The mixture A₃B₃C in a one-dimensional trap, with contact forces

Three bosons A of mass 2, three bosons B of mass 4 and one particle C of mass 3 move in ℝ, each with p²/2m + ½mx² (ħ = ω = 1). A pair at distance r has V = 0.1δ(r) for AA, V = 0.4δ(r) for AB, V = −0.2δ(r) for AC, V = 0.1δ(r) for BB and V = 0.2δ(r) for BC. E is the ground-state energy.

Bounds, including those on the pairs' levels, are rounded outwards (lower ones down, upper ones up). The gap and percentages come from the printed numbers.

The total mass is 6 + 12 + 3 = 21. Post's identity makes H − 1/2 a sum of pair terms ½wp² + ½kr² + V, with k = mm′/21 and w = (m + m′)²/(21mm′). For gδ(r) the lowest level is η√(wk), where 2Γ(¾ − η/2)/Γ(¼ − η/2) = −γ and γ = g/(w³k)^¼.
pair | number | k | w | √(wk) | γ | η | level ≥
AA | 3 | 4/21 | 4/21 | 0.1905 | 0.5250 | 0.7430 | 0.1415
AB | 9 | 8/21 | 3/14 | 0.2857 | 1.617 | 1.0249 | 0.2928
AC | 3 | 2/7 | 25/126 | 0.2381 | −0.9202 | −0.2509 | −0.0598
BB | 3 | 16/21 | 4/21 | 0.3810 | 0.3712 | 0.6818 | 0.2597
BC | 3 | 4/7 | 7/36 | 0.33333 | 0.7856 | 0.83164 | 0.2772
So E ≥ 0.5 + 3 × 0.1415 + 9 × 0.2928 − 3 × 0.0598 + 3 × 0.2597 + 3 × 0.2772 = 4.9910.

The internal kinetic energy of A₃ and B₃ can be reshared, since any normalized mix of pᵢ − P/N, pⱼ − P′/N′ and two species' relative momentum is conjugate to r, with P and P′ their total momenta. A share s from N bosons of total mass M gives like pairs w = 4s/M, and n unlike pairs √w = Σ√(s(N − 1)²/Mn) + √((M + M′)²/21MM′n). A gives 0.16 (was 2/7) to AA, 0.51 (was 4/7) to AB and 0.33 (was 1/7) to AC; B gives 0.41 (was 2/7) to AB, 0.46 (was 4/7) to BB and 0.13 (was 1/7) to BC (50 ms to optimize).
pair | w, rounded down | √(wk) | γ | η | level ≥
AA | 0.16 × 2/3 ≥ 0.10666 | 0.1425 | 0.8110 | 0.8394 | 0.1196
AB | [√(0.51 × 2/27) + √(0.41 × 1/27) + √(1/42)]² ≥ 0.22268 | 0.2913 | 1.571 | 1.0168 | 0.2961
AC | [√(0.33 × 2/9) + √(1/14)]² ≥ 0.28951 | 0.2876 | −0.6931 | −0.0162 | −0.0047
BB | 0.46 × 1/3 ≥ 0.15333 | 0.3418 | 0.4368 | 0.7088 | 0.2422
BC | [√(0.13 × 1/9) + √(25/252)]² ≥ 0.18936 | 0.3289 | 0.8014 | 0.8365 | 0.2751
Now E ≥ 0.5 + 3 × 0.1196 + 9 × 0.2961 − 3 × 0.0047 + 3 × 0.2422 + 3 × 0.2751 = 5.0615.

From above take exp(−½Σar²), with a = 0.18 for AA, 0.15 for AB, 0.45 for AC, 0.69 for BB and 0.36 for BC. A pair has ⟨r²⟩ = (1/2)R and ⟨δ⟩ = 1/√(πR), where R is its resistance in a network of conductances a. Modes within A have stiffness 3 × 0.18 + 3 × 0.15 + 1 × 0.45 = 1.44 and within B have stiffness 3 × 0.15 + 3 × 0.69 + 1 × 0.36 = 2.88. Energies are rounded up.
pair | R | (1/4)a(1/m + 1/m′) | (1/4)kR | ⟨V⟩ | all such pairs
AA | 2/1.44 ≈ 1.389 | 0.0450 | 0.0662 | 0.0479 | 0.4773
AB | (2/3)/1.44 + (2/3)/2.88 + 1/1.950 ≈ 1.2073 | 0.0282 | 0.1150 | 0.2054 | 3.1374
AC | (2/3)/1.44 + 1/1.950 ≈ 0.9758 | 0.0938 | 0.0697 | −0.1142 | 0.1479
BB | 2/2.88 ≈ 0.6944 | 0.0863 | 0.1323 | 0.0678 | 0.8592
BC | (2/3)/2.88 + 1/1.755 ≈ 0.8013 | 0.0525 | 0.1145 | 0.1261 | 0.8793
With the centre of mass, E ≤ 6.0011.

So 5.0615 ≤ E ≤ 6.0011. The gap 0.9396 is 32% of the trial state's Σ|⟨V⟩| = 2.92, and resharing closed 7% of Post's. Gaussians of the unrounded widths overshoot the reshared levels by totals of 0.0411 for AA, 0.6337 for AB, 0.1031 for AC, 0.0393 for BB and 0.0738 for BC, leaving 0.0486 for the trial state's extra kinetic energy and rounding. Repulsion wins, as E is above the free 3.5.

Changing only AB gives:
V for AB | A's share to AB | Post | reshared | upper
−0.4δ(r) | 0.821 | −0.794 | 0.082 | 1.296
0.2δ(r) | 0.42 | 4.511 | 4.588 | 5.030
0.8δ(r) | 0.62 | 5.458 | 5.569 | 7.692